Is there a bond in the 5gπ state of CH⁶⁺?

An electron in ℝ³ has H = −½Δ − 6/r_A − 1/r_B in atomic units, with A and B fixed R apart. In ξ = (r_A+r_B)/R and η = (r_B−r_A)/R, the level that becomes 5g in the united atom, 5gπ, has axial angular momentum m = 1, no node in ξ and 3 nodes in η. With its energy E(R), does W = E + 6/R have a well, or dip under its limit at infinite R?

Bounds are rounded outwards (lower ones down, upper ones up), with distances after "good to" rounded up. The percentage and the limit on t come from the printed numbers, and are rounded down.

2pπ, 3dπ, 4fπ and 5gπ never cross, so at large R they end at −9/2 (n = 2 on A), −2 (n = 3 on A), −9/8 (n = 4 on A) and −18/25 (n = 5 on A), 5gπ with parabolic numbers n₁ = 0, n₂ = 3. There W ≈ −18/25 + 5/R − 15/(4R²) − 125/(12R³) (uncertified), which repels at long range through the charges 1 and 5 of the fragments.

With E = −2p²/R², 2r_Ar_B(H−E) is the sum of X = −∂(ξ²−1)∂ + 1/(ξ²−1) + p²(ξ²−1) − 7Rξ on ξ > 1 and Y = −∂(1−η²)∂ + 1/(1−η²) + p²(1−η²) − 5Rη on |η| < 1. X's lowest eigenvalue α and Y's fourth β grow with p and cancel at the level, so 5gπ lies above a trial energy exactly when α + β > 0 there. On Laguerre and Legendre series, X and Y are diagonal plus a sum of squares. Dropping the squares beyond a cut gives exact floors under α and β, and zeroing the coefficients beyond it gives ceilings. At R = 6.7, cuts at N Laguerre and L Legendre terms give:
N | L | W ≥ | W ≤ | above −18/25?
2 | 5 | −1.455 | 0.068 | undecided
2 | 7 | −0.169 | −0.051 | yes
3 | 9 | −0.103 | −0.084 | yes
3 | 11 | −0.087 | −0.086 | yes

By the virial theorem the product RE falls as R grows, with slope −⟨−½Δ⟩. So a floor under E at R keeps W ≥ −18/25 inwards as far as (RE + 6)/(−18/25). From R = 60:
E(60) ≥ −0.738, so RW ≥ 60×(−0.738) + 6 = −38.28, good to 53.2.
E(53.2) ≥ −0.741, so RW ≥ 53.2×(−0.741) + 6 = −33.4212, good to 46.5.
E(46.5) ≥ −0.744, so RW ≥ 46.5×(−0.744) + 6 = −28.596, good to 39.8.
E(39.8) ≥ −0.748, so RW ≥ 39.8×(−0.748) + 6 = −23.7704, good to 33.1.
E(33.1) ≥ −0.754, so RW ≥ 33.1×(−0.754) + 6 = −18.9574, good to 26.4.
E(26.4) ≥ −0.764, so RW ≥ 26.4×(−0.764) + 6 = −14.1696, good to 19.7.
E(19.7) ≥ −0.782, so RW ≥ 19.7×(−0.782) + 6 = −9.4054, good to 13.1.
E(13.1) ≥ −0.824, so RW ≥ 13.1×(−0.824) + 6 = −4.7944, good to 6.7.
E(6.7) ≥ −0.982, so RW ≥ 6.7×(−0.982) + 6 = −0.5794, good to 0.9.
E(0.9) ≥ −0.985, so RW ≥ 0.9×(−0.985) + 6 = 5.1135, which isn't negative.
These 10 steps (0.1 s) prove W ≥ −18/25 for all R ≤ 60. They exclude neither a well above −18/25 nor one beyond 60. The 5/R alone would allow steps of 5/(18/25) ≈ 6.94; the first is 6.8, and the shortest but the last 5.8.

At R = 6.7, E ≤ −0.9818 lies at least 0.261 under −18/25, which is at least 29.1% of the repulsion 6/6.7. Multiplying both charges by t and dividing R by t multiplies E by t² and the repulsion by t³, so 5gπ would dip under its limit for t < 0.291.